Free energy of the lattice gas on the medial trellis lattice with two types of bond

The infinite medial trellis lattice has sites A to E in each cell (x,y). With a bare letter meaning cell 0, the bonds of type 1 are the translates of A–B, A–B(1,0), B–C, B–C(−1,0), D–E and D–E(−1,0); those of type 2 are the translates of A–D(1,−1), A–E(0,−1), C–D and C–E. Each site holds n = 0 or 1 particles. The Boltzmann weight has a factor 5^(nᵢnⱼ) for each bond of type 1, (1/5)^(nᵢnⱼ) for each bond of type 2 and (3/2)^nᵢ for each site. Z sums these weights on a box of N sites with free boundaries. Bound p = lim (ln Z)/N, which is −βf per site.

Bounds are rounded outwards (lower ones down, upper ones up). Gaps and percentages come from the printed numbers.

Give the states 0, 1 independent probabilities (1/29, 28/29) on A and C; (1/480, 479/480) on B; (12/13, 1/13) on D and E. By Gibbs–Bogoliubov, p is at least any state's entropy plus its mean log weight, here 0.1714624 + 0.7731715 ln 5 + 0.0594164 ln(1/5) + 0.6165595 ln(3/2), so p ≥ 1.5702.

Order the sites by y, then x, then letter, and write the weight as a product of one factor W per site, which depends on that site and on a few earlier ones, its shield. Summing over the last site turns its W into a number R(shield), and so on backwards, so each site multiplies Z by between min R and max R. Moving a positive factor from some sites in one W to their translates in another leaves p unchanged, and can make R more even. Each site is numbered 0, and its shield 1, 2, … is the first k of its list, but always includes those before the semicolon, with which it interacts.
A: D(1,−1), E(0,−1); A(−1,0), C(−1,0), D(2,−1), E(1,−1), E(−1,0), D(3,−1), E(2,−1)
B: A, C(−1,0), A(−1,0); E(−1,0), D(2,−1), E(1,−1), D(3,−1), E(2,−1), D(−1,0)
C: B; E(−1,0), A, D(2,−1), E(1,−1), D(3,−1), E(2,−1), D(−1,0), E(−2,0)
D: C, E(−1,0); D(−1,0), E(−2,0), A, D(2,−1), E(1,−1), D(−2,0), E(−3,0)
E: D, C; A, E(−1,0), D(2,−1), E(1,−1), D(3,−1), E(2,−1), D(−1,0)

With nothing moved, only the sites that interact with site 0 matter.
A: W = (1/5)^(n₀n₁ + n₀n₂) · (3/2)^n₀, so R(00) = 1 + 3/2 = 5/2, R(01) = R(10) = 1 + 3/10 = 13/10, R(11) = 1 + 3/50 = 53/50.
B: W = 5^(n₀n₁ + n₀n₂ + n₀n₃) · (3/2)^n₀, so R(000) = 1 + 3/2 = 5/2, R(001) = R(010) = R(100) = 1 + 15/2 = 17/2, R(011) = R(101) = R(110) = 1 + 75/2 = 77/2, R(111) = 1 + 375/2 = 377/2.
C: W = 5^(n₀n₁) · (3/2)^n₀, so R(0) = 1 + 3/2 = 5/2, R(1) = 1 + 15/2 = 17/2.
D: W = 5^(−n₀n₁ + n₀n₂) · (3/2)^n₀, so R(00) = R(11) = 1 + 3/2 = 5/2, R(01) = 1 + 15/2 = 17/2, R(10) = 1 + 3/10 = 13/10.
E: W = 5^(n₀n₁ − n₀n₂) · (3/2)^n₀, so R(00) = R(11) = 1 + 3/2 = 5/2, R(01) = 1 + 3/10 = 13/10, R(10) = 1 + 15/2 = 17/2.
Hence 53/50 × 5/2 × 5/2 × 13/10 × 13/10 ≤ e^(5p) ≤ 5/2 × 377/2 × 17/2 × 17/2 × 17/2, and 0.483 ≤ p ≤ 2.516.

At k = 1, move factors from 1 of A to 0 of D; 2 of A to 0 of E; 1 of B to 0 of A; 3 of B to 0 of A; 2 of B to 0 of C; 1 of C to 0 of B; 1 of D to 0 of C; 2 of D to 0 of E and 2 of E to 0 of C.
A: W = (1/5)^(−2n₀ + n₀n₁ + n₀n₂) · (3/2)^n₀ · 4^(n₁ + n₂), so R(00) = 1 + 75/2 = 77/2, R(01) = R(10) = 4 + 30 = 34, R(11) = 16 + 24 = 40.
B: W = 5^(n₀n₁ + n₀n₂ + n₀n₃ − n₁ − n₂ − n₃) · (3/2)^n₀ · 4^n₀, so R(000) = 1 + 6 = 7, R(001) = R(010) = R(100) = 1/5 + 6 = 31/5, R(011) = R(101) = R(110) = 1/25 + 6 = 151/25, R(111) = 1/125 + 6 = 751/125.
C: W = 5^(n₀ + n₀n₁) · (1/4)^n₁ · (3/5)^n₀, and R = 1 + 3 = 4 always.
D: W = 5^(−n₀n₁ + n₀n₂) · (3/2)^n₀ · (1/4)^n₀ · (5/3)^(n₁ − n₂), so R(00) = R(11) = 1 + 3/8 = 11/8, R(01) = 3/5 + 9/8 = 69/40, R(10) = 5/3 + 1/8 = 43/24.
E: W = 5^(n₀n₁ − n₀n₂) · (3/2)^(n₀ + n₂) · (1/4)^n₀ · (5/3)^n₀, so R(00) = 1 + 5/8 = 13/8, R(01) = 3/2 + 3/16 = 27/16, R(10) = 1 + 25/8 = 33/8, R(11) = 3/2 + 15/16 = 39/16.
Hence 34 × 751/125 × 4 × 11/8 × 13/8 ≤ e^(5p) ≤ 40 × 7 × 4 × 43/24 × 33/8, and 1.501 ≤ p ≤ 1.805.

Next, arbitrary moved factors are optimized for each side separately, the lower one by a local search. The upper bound is then the Markov entropy decomposition, which replaces the entropy per site by that of a site given its shield. Gaps are relative to Δ = p − 1.0568, the gain over uniformly random states, which is 0.529 at the midpoint of the best bounds.
k | shield states | p ≥ | p ≤ | gap/Δ | time
1 | 22 | 1.583 | 1.602 | 3.6% | 0.2 s
2 | 24 | 1.5858 | 1.5884 | 0.49% | 0.2 s
3 | 40 | 1.58582 | 1.58657 | 0.14% | 0.2 s
4 | 80 | 1.58586 | 1.58616 | 0.057% | 0.2 s
5 | 160 | 1.58587 | 1.58604 | 0.032% | 0.3 s
6 | 320 | 1.585893 | 1.585981 | 0.017% | 0.6 s
7 | 640 | 1.585904 | 1.585926 | 0.0042% | 1 s
8 | 1,280 | 1.5859070 | 1.5859164 | 0.0018% | 5 s
9 | 2,560 | 1.5859081 | 1.5859140 | 0.0011% | 17 s

The Bethe approximation, 1.5819, lies 0.76% of Δ below the best lower bound. At k = 6, the upper bound is 2.516 with nothing moved, 1.6088 with one-site factors, 1.586137 with pairs, 1.585986 with triples and 1.585981 with four-site factors, as with all factors.

The local distribution that attains the k = 9 upper bound has, uncertified, ⟨nᵢnⱼ⟩ = 0.642 on type 1, ⟨nᵢnⱼ⟩ = 0.119 on type 2 and ⟨nᵢ⟩ = 0.635, against 0.644, 0.074 and 0.617 in the product state. With the weight (3/2)^(nᵢ) changed to w^(nᵢ), w = 100/67 gives p ≤ 1.5827488 and w = 603/400 gives p ≤ 1.5890809. As p is convex in ln w, with slope ⟨nᵢ⟩, chords to p ≥ 1.5859081 prove 0.6334 ≤ ⟨nᵢ⟩ ≤ 0.6362, averaged over sites.